An electron in a layer with a Coulomb-like wall potential and an electric field: local-energy bounds

In effective atomic units, H = −½ d²/dz² − 1/z + ½z − 0.125/(4 − z) acts in the 1D continuum region 0 < z < 4, with ψ = 0 on both walls. The electric force is 0.5, towards the left wall. Bound E, the lowest level, from both sides.

Bounds are rounded outwards (lower ones down, upper ones up). Gaps come from the printed numbers.

Put z = 4x and write ψ = f(x). On 0 < x < 1,
  Hf = [−(x − x²)f″ − (8 − 7x − 64x² + 64x³)f]/(32x − 32x²).
The boundary conditions are f(0) = 0 and f(1) = 0. If f > 0 inside, E lies between the extremes of the local energy e = Hf/f (Barta). For e to stay finite, f needs f″(0) = −8f′(0) and f″(1) = f′(1).

For f = a₀ + a₁x + a₂x² + a₃x³ + a₄x⁴ that means a₀ = 0, 4a₁ + a₂ = 0, a₀ + a₁ + a₂ + a₃ + a₄ = 0 and a₁ − 3a₃ − 8a₄ = 0, so f = 5x − 20x² + 23x³ − 8x⁴ = x(1 − x)(5 − 15x + 8x²). It has a zero between 0 and 1/2, since f(1/2) = −1/8, and gives no bound.

Degree 6 allows:
  f = x(1 − x)(53 − 159x + 192x² − 110x³ + 26x⁴) = 53x − 212x² + 351x³ − 302x⁴ + 136x⁵ − 26x⁶,
  f′ = 53 − 424x + 1053x² − 1208x³ + 680x⁴ − 156x⁵,
  f″ = −424 + 2106x − 3624x² + 2720x³ − 780x⁴,
  (32x − 32x²)·Hf = −463x² + 4830x³ − 18431x⁴ + 36330x⁵ − 41412x⁶ + 27850x⁷ − 10368x⁸ + 1664x⁹,
  e = (−463 + 3904x − 10160x² + 12106x³ − 7040x⁴ + 1664x⁵)/(1696 − 5088x + 6144x² − 3520x³ + 832x⁴).
Expand both polynomials in x^j(1 − x)^(5 − j):
j | numerator | denominator | ratio
0 | −463 | 1696 | −0.273
1 | 1589 | 3392 | 0.468
2 | 826 | 2752 | 0.300
3 | 420 | 1344 | 0.313
4 | −7 | 352 | −0.020
5 | 11 | 64 | 0.172
The denominators are positive, so f has no other zero and e is a weighted mean of the ratios. Rows 0 and 1, rounded outwards, prove −0.273 ≤ E ≤ 0.469. Subdivision sharpens that to −0.273 ≤ E ≤ 0.266, with e least at x = 0.

Degree 10 does better:
  f = x(1 − x)(78 − 234x + 150x² + 382x³ − 907x⁴ + 879x⁵ − 453x⁶ + 118x⁷ − 11x⁸) = 78x − 312x² + 384x³ + 232x⁴ − 1289x⁵ + 1786x⁶ − 1332x⁷ + 571x⁸ − 129x⁹ + 11x¹⁰,
  f′ = 78 − 624x + 1152x² + 928x³ − 6445x⁴ + 10716x⁵ − 9324x⁶ + 4568x⁷ − 1161x⁸ + 110x⁹,
  f″ = −624 + 2304x + 2784x² − 25780x³ + 53580x⁴ − 55944x⁵ + 31976x⁶ − 9288x⁷ + 990x⁸,
  (32x − 32x²)·Hf = 114x² − 744x³ + 4436x⁴ − 22880x⁵ + 76485x⁶ − 162106x⁷ + 224172x⁸ − 204801x⁹ + 121791x¹⁰ − 44723x¹¹ + 8960x¹² − 704x¹³,
  e = (114 − 516x + 3290x² − 15784x³ + 41627x⁴ − 63068x⁵ + 56409x⁶ − 28915x⁷ + 7552x⁸ − 704x⁹)/(2496 − 7488x + 4800x² + 12224x³ − 29024x⁴ + 28128x⁵ − 14496x⁶ + 3776x⁷ − 352x⁸).
Expand both polynomials in x^j(1 − x)^(9 − j):
j | numerator | denominator | ratio
0 | 114 | 2496 | 0.0457
1 | 510 | 14976 | 0.0341
2 | 3266 | 34752 | 0.0940
3 | 2374 | 45824 | 0.0518
4 | 1481 | 40288 | 0.0368
5 | 1701 | 24704 | 0.0689
6 | 557 | 10592 | 0.0526
7 | 160 | 3168 | 0.0505
8 | 36 | 608 | 0.0592
9 | 5 | 64 | 0.0781
Rows 1 and 2, rounded outwards, prove 0.0340 ≤ E ≤ 0.0940. Subdivision sharpens that to 0.0443 ≤ E ≤ 0.0782, with e least near x = 0.04.

The next level is Δ ≈ 1.35 higher. Polynomials fitted to flatten e about a numerical solution's energy, checked exactly, give:
degree | lower | upper | gap/Δ | seconds
6 | −0.26 | 0.22 | 0.36 | 0.008
8 | 0.014 | 0.087 | 0.054 | 0.01
10 | 0.0519 | 0.0556 | 0.0027 | 0.01
12 | 0.053737 | 0.053821 | 6.2e-5 | 0.02
15 | 0.05377910 | 0.05377983 | 5.4e-7 | 0.03

At E ≈ 0.05378 the eigenfunction's series begins x − 4x² + 4.88x³ + 2.90x⁴ − 14.5x⁵, and f/78 begins x − 4x² + 4.92x³ + 2.97x⁴ − 16.5x⁵. The printed f of degree 10 has ⟨z⟩ ≈ 1.045, against 1.042 for the eigenfunction (both uncertified). Its bounds are 0.025 Δ apart, while its mean energy is only 6.7e-6 Δ above E (from unrounded values).

The lowest level of H + gz is concave in g, with slope ⟨z⟩. Local-energy bounds put it above 0.064184 at g = 0.01, above 0.043335 at g = −0.01 and below 0.053780 at g = 0. The two chords give 1.0404 ≤ ⟨z⟩ ≤ 1.0445.